Extended Bose–Hubbard model on the honeycomb bilayer at filling 1

Each site of the infinite honeycomb bilayer (one layer directly above the other) holds any number of bosons, n = b†b. A site has 3 in-plane bonds and 1 interlayer bond.
H = −Σ_in-plane K_ij − ½ Σ_interlayer K_ij + 2 Σ_in-plane n_i n_j + Σ_interlayer n_i n_j + Σ u_i, with K_ij = b_i†b_j + h.c. and u = 8n(n − 1).
Bound e, the lowest energy per site at mean density ⟨n⟩ = 1.

Bounds and percentage ranges are rounded outwards (lower ends down, upper ends up). Gaps and other percentages come from the printed numbers.

Anderson's bound writes H as a sum of overlapping cluster Hamiltonians h, each at least its lowest level. A chemical potential handles the density: replacing u by v = u − 7n shifts e by −7. Each h conserves N = Σ n, so small N can be diagonalized (levels at or near the minimum are rounded down, to certified floors). For the tail of large N, h is bounded by a sum of one-site floors, since ±K_ij ≤ n_i + n_j, and n_i n_j ≥ 0.
An in-plane bond has h = −K₁₂ + 2n₁n₂ + (2/7)(v₁ + v₂). On |1, 1⟩, |2, 0⟩ (symmetrized) it is [−2, −2; −2, 4/7]. For N = 0…3 the lowest levels are 0, −3, −3.092, 0.174. For whole n the floor is (16/7)n² − (37/7)n ≥ 2n − 38/7 on each end, so h ≥ 2N − 76/7, which is at least −2.8572 from N = 4 on.
An interlayer bond has 1/2 times the h of an in-plane bond.
So e ≥ 7 + 3/2 × (−3.092) + 1/2 × (−1.546) ≥ 1.589.

For the star of bonds around a site, let h be 0.72u − 8.23n at the centre, plus the mean of 0.27u − 4.25n − 1.5K + 3n n_centre over its 3 in-plane neighbours, plus 0.01u − 0.43n − 0.25K + 0.5n n_centre for its interlayer neighbour. For N = 0…8 the lowest levels are 0, −8.346, −9.242, −9.827, −10.169, −10.1751, −10.039, −9.778, −9.405, and none is below −8.930 from there to N = 23. For whole n the floor is 5.76n² − 15.74n ≥ n − 10.98 on the centre, 0.72n² − (791/300)n ≥ n − 4.43 on each of 3 tips and 0.08n² − 0.76n ≥ n − 9.68 on one tip, so h ≥ N − 33.95, which is at least −9.95 from N = 24 on. The stars add up to H with u replaced by u − 12.91n, so e ≥ 12.91 − 10.1751 ≥ 2.734.

Trial states bound e from above. The best Gutzwiller product of one-site states that was found has probabilities P(0), P(1), … ≈ 0.062, 0.877, 0.061, <0.001, … with |⟨b⟩| = 0.57. From its unrounded amplitudes, on-site energy 0.996, neighbours' interaction 3.5 and hopping −1.132 give e ≤ 3.364. Products of clusters of 2 sites, holding 1/3 of the in-plane bonds, give 3.273. Those of 4 sites, holding 1/2 of the in-plane bonds, give 3.224. A pair gas starts from n = 1 everywhere, with energy 3.5. Exciting a bond to (|2, 0⟩ + |0, 2⟩)/√2 costs Δ = 14 and 15, with matrix element τ = 2 and 1 on in-plane and interlayer bonds. Let ψ be the square root of a distribution that excites disjoint bonds with weight y² each, y = 0.13 and 0.06. As ψ ≥ 0 and no off-diagonal element of H is positive, other hops can be dropped, and a bond that is excited with probability w adds at most w(Δ − 2τ/y). The monomer–dimer recursion gives w ≥ 0.01550 and 0.003261. With 3/2 and 1/2 bonds per site that adds at most −0.419, so e ≤ 3.081.

In the table, a cluster's bonds first have equal weights within a class, each with its share of its ends. Then each u, n, K_ij and n_i n_j gets its own weight. The chemical potential is optimized for every entry. Sectors up to the listed N are certified one by one, on symmetric states, which hold the lowest level by Perron–Frobenius. A double star is a bond and every bond that touches it. 'With all neighbours' adds every adjacent site, and all bonds among them. An asterisk means that the tail's floor is reached, so a higher N could do better. Gaps from the reweighted bounds to 3.081 are relative to T = 0.770, the size of the retained hopping energy in the pair gas.
clusters | sites | N ≤ | states in the largest sector | e ≥ (equal) | e ≥ (reweighted) | gap | seconds
bonds | 2, 2 | 24 | 13 | 1.589 | 1.589 | 194% | 0.2
4-rings | 4 | 8 | 45 | 2.037 | 2.037 | 136% | 0.08
stars | 5 | 21 | 2678 | 2.642 | 2.735 | 45% | 3
two 4-rings on one bond | 6 | 18 | 8536 | 2.485 | 2.589 | 64% | 4
double stars | 8, 8 | 19 | 108966 | 2.668* | 2.769* | 41% | 74
bonds with all neighbours | 8, 8 | 19 | 108966 | 2.660* | 2.790* | 38% | 86

For the bonds with all neighbours, leaving the weights of n, of u or of the bonds unoptimized gives 2.743, 2.705 or 2.705. With all weights free, also making equivalent sites agree on every P(n) up to n = 4 gives 2.840. Thus 2.840 ≤ e ≤ 3.081, and the Gutzwiller bound is too high by 36% to 69% of T.

With the hopping scaled by s, using reweighted stars:
s | e ≥ | Gutzwiller e ≤ | its largest |⟨b⟩|
1/4 | 3.466 (limited by the tail) | 3.500 | 0
1/2 | 3.347 (limited by the tail) | 3.500 | 0
3/4 | 3.111 | 3.500 | 0
5/4 | 2.232 | 2.987 | 0.72
3/2 | 1.635 | 2.480 | 0.79
2 | 0.270 | 1.254 | 0.87
As e is concave in s, the true hopping energy at s = 1 is at least (0.27 − 3.081)/1 = −2.811 and at most (3.081 − 3.347)/0.5 = −0.532.